Stretching zero-point energy of the difluorosilyl radical

Consider the 3 bonds of the difluorosilyl radical (SMILES F[SiH]F), leaving out all other motion: 1 and 2 are Si–F (1.599 Å, a = 1.93 Å⁻¹); 3 is Si–H (1.491 Å, a = 1.59 Å⁻¹). With Δrᵢ a bond's extension and aᵢ its Morse parameter, let xᵢ = aᵢΔrᵢ ∈ ℝ, pᵢ = −i∂/∂xᵢ and yᵢ = 1 − exp(−xᵢ). Wilson's kinetic matrix and B3LYP/def2-TZVPP force constants, rounded and without couplings under 0.4%, give symmetric matrices g and f. In cm⁻¹, H = p·gp + y·fy, with

p·gp = 5.55(p₁² + p₂²) + 43.8p₃² − 1.3p₁p₂ − 1.1(p₁p₃ + p₂p₃),
y·fy = 35400(y₁² + y₂²) + 25900y₃² + 2600y₁y₂ + 790(y₁y₃ + y₂y₃).

Bound its lowest eigenvalue E. All claims are about this model, not about experiment.

Bounds, including any figure marked "at least", are rounded outwards (lower ones down, upper ones up); within lower bounds, ε and d·η/2 are rounded up, and the bonds' energies down, while the full N is shrunk slightly. The percentages below come from the printed numbers.

Uncoupled, each bond would be a Morse oscillator with energy √(gᵢᵢfᵢᵢ) − gᵢᵢ/4, in all 2·441.862 + 1054.142 = 1937.866. Since |2gᵢⱼpᵢpⱼ| ≤ ε(gᵢᵢpᵢ² + gⱼⱼpⱼ²) for ε = |gᵢⱼ|/√(gᵢᵢgⱼⱼ), and likewise for f, paying for the cross terms leaves the shares (0.846, 0.846, 0.928) of the gᵢᵢ and (0.949, 0.949, 0.972) of the fᵢᵢ. So E ≥ 2·395.98 + 1001.4 = 1793.36, and with one quantum in bond 1 the next level is at least 2578.29.

Completing a square with any vector field F(x) gives p·gp ≥ div F − F·g⁻¹F. Take F = N(y − η) for a matrix N with diagonal d, so that div F = Σdᵢ(1 − yᵢ), and put η = f⁻¹d/2. What remains is a quadratic form, and

E ≥ tr N − d·η/2 whenever f − Nᵀg⁻¹N ⪰ 0.

For N = diag(415.5, 415.5, 1047.7) that matrix has the pivots 3810, 2240, 2.13, and E ≥ 1878.7 − 12.78. The choice N = √(gf) makes the matrix vanish. Its trace is half the sum of the harmonic frequencies 846.9, 919.6, 2129.8, which before their rounding is at least 1948.1900. It has d = (441.66, 441.66, 1064.87) and η = (0.00580, 0.00580, 0.0204), whose unrounded values give d·η/2 ≤ 13.4120. A rounded version that passes the test exactly is N = [441.65, −18.15, −8.27; −18.15, 441.65, −8.27; −1.94, −1.94, 1064.86], which gives 1934.748.

From above, take the product of exp(−bᵢ(1 − mᵢ)xᵢ + bᵢyᵢ), with b = (79.86, 79.86, 24.32) and means ⟨y⟩ = m = (0.00582, 0.00582, 0.0204). Its energy is 962.39 (kinetic) + 962.32 (variances) + 13.45 (m·fm). Ritz's method multiplies it by polynomials in y. Each distance below is to the best opposite bound, 1934.786664 or 1934.786686, relative to the anharmonic correction 13.4120.

method | bound | distance | time
N diagonal | ≥ 1865.92 | 513% | 30 ms
N full (9 entries) | ≥ 1934.7780 | 0.065% | 5 ms
degree 0 (1 function) | ≤ 1938.2 | 25% | 20 ms
degree 2 (10 functions) | ≤ 1934.820 | 0.25% | 20 ms
degree 4 (35 functions) | ≤ 1934.78700 | 0.0025% | 20 ms
degree 6 (84 functions) | ≤ 1934.786686 | 0.00016% | 30 ms

Temple's inequality, with the variance 0.01324 at degree 6 and the next level's bound 2578.29, gives E ≥ 1934.786664. That beats the full N. So 1934.786664 ≤ E ≤ 1934.786686 for the difluorosilyl radical, and the uncoupled value is too high by at least 3.0.

Forcing some entries of N to zero, and maximizing its trace again, shows what the 2 kinds of pair with the largest |NᵢⱼNⱼᵢ| are worth; the loss is the fall in the lower bound. Couplings are relative to the geometric mean of the diagonal, and the correlation of the y's is the Ritz state's.

pairs | bonds | in g | in f | correlation | loss
(1,2) | Si–F, Si–F | −0.117 | 0.037 | −0.077 | 36
(1,3) (2,3) | Si–F, Si–H | −0.035 | 0.013 | −0.022 | 23

For other masses, recalculate the full N, and the Ritz value at degree 6 with b and m adapted to the new g. A deuteron on bond 3 makes g₃₃ = 22.67 and 1640.7924 ≤ E ≤ 1640.8021.

Gaps and ratios use the printed bounds unless stated. Intermediate decimals and uncertified values are each rounded from full precision. The final lower bound is from Temple's inequality. The rounded N that is printed proves less.